One electron on the bare nuclei of C₃H₃NO (SMILES CC#CN=O)

The 8 nuclei of C₃H₃NO are fixed by this idealized Z-matrix, in bohr and degrees:
C1
C2 C1 2.75
C3 C2 2.25 C1 180
N4 C3 2.75 C2 180
O5 N4 2.35 C3 111
H6 C1 2.05 C2 111 O5 −120
H7 C1 2.05 C2 111 H6 −120
H8 C1 2.05 C2 111 H6 120
One nonrelativistic electron in ℝ³ has H = −½Δ − Σ Zᵢ/rᵢ in atomic units. We enclose the deepest levels of this ion, C₃H₃NO³⁵⁺.

Bounds are rounded outwards (lower ones down, upper ones up). Percentages come from the printed numbers.

Near a nucleus Z, the other 7 attract by Φ + U₁ + U₂ + …, where the multipole Uₗ has the angular mean square (Mₗrˡ)²/(2l+1), so M₁ is the field. Its 1s level should be near e = −Z²/2 − Φ. Distances are shown rounded, but all sums use them unrounded.
C1: Φ = 6/2.75 + 6/5 + 7/7.75 + 8/8.87 + 3×1/2.05 ≈ 6.651, so e ≈ −24.651. The fields, 0.79 from C2, 0.24 from C3, 0.24 from H6, 0.24 from H7 and 3 more, combine to M₁ = 0.993; M₂ = 0.255 and M₃ = 0.219.
C2: Φ = 6/2.75 + 6/2.25 + 7/5 + 8/6.24 + 3×1/3.98 ≈ 8.285, so e ≈ −26.285. The fields, 1.2 from C3, 0.79 from C1, 0.28 from N4, 0.21 from O5 and 3 more, combine to M₁ = 0.701; M₂ = 0.929 and M₃ = 0.139.
C3: Φ = 6/5 + 6/2.25 + 7/2.75 + 8/4.21 + 3×1/6.05 ≈ 8.809, so e ≈ −26.809. The fields, 1.2 from C2, 0.93 from N4, 0.45 from O5, 0.24 from C1 and 3 more, combine to M₁ = 0.304; M₂ = 0.990 and M₃ = 0.118.
N4: Φ = 6/7.75 + 6/5 + 6/2.75 + 8/2.35 + 3×1/8.70 ≈ 7.905, so e ≈ −32.405. The fields, 1.4 from O5, 0.79 from C3, 0.24 from C2, 0.10 from C1 and 3 more, combine to M₁ = 1.50; M₂ = 0.609 and M₃ = 0.329.
O5: Φ = 6/8.87 + 6/6.24 + 6/4.21 + 7/2.35 + 2×1/9.98 + 1/9.33 ≈ 6.350, so e ≈ −38.350. The fields, 1.3 from N4, 0.34 from C3, 0.15 from C2, 0.076 from C1 and 3 more, combine to M₁ = 1.75; M₂ = 0.589 and M₃ = 0.230.

Cutting space into disjoint balls and their exterior, with Neumann conditions, lowers every level. For a nucleus alone in a ball of radius d, the slopes of hydrogen's regular s and p solutions at Zd give floors, in units of Z²: O (d = 1.1) has its first two levels above −0.501×64 and −0.151×64; N (d = 0.8) has its first two levels above −0.503×49 and −0.181×49; C (d = 0.9) has its first two levels above −0.504×36 and −0.183×36; H (d = 0.6) has no level under −2.557. In N4's ball the others attract by at most Σ Z/(distance − 0.8) ≈ 6/6.95 + 6/4.2 + 6/1.95 + 8/1.55 + 3×1/7.90, which rounds up to 11.0. The exterior's potential is harmonic, so it is lowest on some ball's surface. For each ball, here are that attraction, the floors under its first two levels, and the floor under the potential on its surface.
ball | others | first | second | surface
C1 | 9.4 | −27.6 | −16.0 | −16.1
C2 | 11.9 | −30.1 | −18.5 | −18.6
C3 | 12.7 | −30.9 | −19.3 | −19.4
N4 | 11.0 | −35.7 | −19.9 | −19.8
O5 | 9.9 | −42.0 | −19.6 | −17.2
H8 (the worst H) | 9.6 | −12.2 | – | −11.3
So at most 5 levels lie under ρ = −19.9, set by N4's second level, and the ground energy is at least −42, against −648 for the united atom.

With that count, Temple's lower bound lies about σ²/(−19.9 − e) under the energy of a trial function with variance σ². A plain 1s has σ² ≈ M₁²/Z² + 9M₂²/2Z⁴ + 45M₃²/Z⁶. The factor 1 + Σ Uₗ(1/(lZ²) + r/((l+1)Z)), over l ≤ L, cancels those multipoles and gains about 9M₁²/4Z⁴ + 15M₂²/2Z⁶ + 525M₃²/8Z⁸.
C1: σ² ≈ 0.993²/36 + 0.255²/288 + 0.219²/1037 ≈ 0.028, and with every remainder bounded it is at most 0.028, costing 0.028/4.75 = 0.0059. Polarizing gains 0.0017 + 1.0×10⁻⁵ + 1.9×10⁻⁶, and leaves σ² ≤ 0.00045, 0.00011, 4.3×10⁻⁵ for L = 1, 2, 3.
C2: σ² ≈ 0.701²/36 + 0.929²/288 + 0.139²/1037 ≈ 0.017, and with every remainder bounded it is at most 0.017, costing 0.017/6.39 = 0.0027. Polarizing gains 0.00085 + 0.00014 + 7.5×10⁻⁷, and leaves σ² ≤ 0.0034, 9.2×10⁻⁵, 5.3×10⁻⁵ for L = 1, 2, 3.
C3: σ² ≈ 0.304²/36 + 0.990²/288 + 0.118²/1037 ≈ 0.0060, and with every remainder bounded it is at most 0.0062, costing 0.0062/6.91 = 0.00090. Polarizing gains 0.00016 + 0.00016 + 5.4×10⁻⁷, and leaves σ² ≤ 0.0036, 5.6×10⁻⁵, 3.4×10⁻⁵ for L = 1, 2, 3.
N4: σ² ≈ 1.50²/49 + 0.609²/534 + 0.329²/2614 ≈ 0.047, and with every remainder bounded it is at most 0.047, costing 0.047/12.5 = 0.0038. Polarizing gains 0.0021 + 2.4×10⁻⁵ + 1.2×10⁻⁶, and leaves σ² ≤ 0.00082, 9.6×10⁻⁵, 4.2×10⁻⁵ for L = 1, 2, 3.
O5: σ² ≈ 1.75²/64 + 0.589²/910 + 0.230²/5825 ≈ 0.048, and with every remainder bounded it is at most 0.049, costing 0.049/18.5 = 0.0026. Polarizing gains 0.0017 + 9.9×10⁻⁶ + 2.1×10⁻⁷, and leaves σ² ≤ 0.00054, 3.7×10⁻⁵, 2.4×10⁻⁵ for L = 1, 2, 3.

Lehmann's method treats the 5 functions together: if (H−λ)(H−ρ) is negative on the span of m of them, m levels lie between λ and ρ. Terms between sites are bounded by Cauchy–Schwarz. This and Ritz's upper bounds take 0.5 s of interval arithmetic. The table has each level's enclosure without polarization, its widths before rounding as L grows, and the best enclosure.
level | near | L=0 | widths at L=1, 2, 3 | best | width/Φ
1 | O5 | [−38.3524, −38.3497] | 3×10⁻⁵, 2×10⁻⁶, 1×10⁻⁶ | [−38.351453, −38.351451] | 3×10⁻⁵%
2 | N4 | [−32.4090, −32.4051] | 7×10⁻⁵, 7×10⁻⁶, 3×10⁻⁶ | [−32.407324, −32.407320] | 5×10⁻⁵%
3 | C3 | [−26.80989, −26.80897] | 0.0005, 2×10⁻⁵, 1×10⁻⁵ | [−26.80931, −26.80929] | 0.0002%
4 | C2 | [−26.2877, −26.2850] | 0.0005, 3×10⁻⁵, 2×10⁻⁵ | [−26.28605, −26.28602] | 0.0004%
5 | C1 | [−24.6565, −24.6505] | 9×10⁻⁵, 2×10⁻⁵, 9×10⁻⁶ | [−24.652337, −24.652327] | 0.0002%

The C levels spread over at least 2.15, from C3 up to C1. To more digits N4's e is in [−32.4051810, −32.4051809], so level 2 lies between 0.00213 and 0.00215 below it. The balls' −42 was 9.5% too low.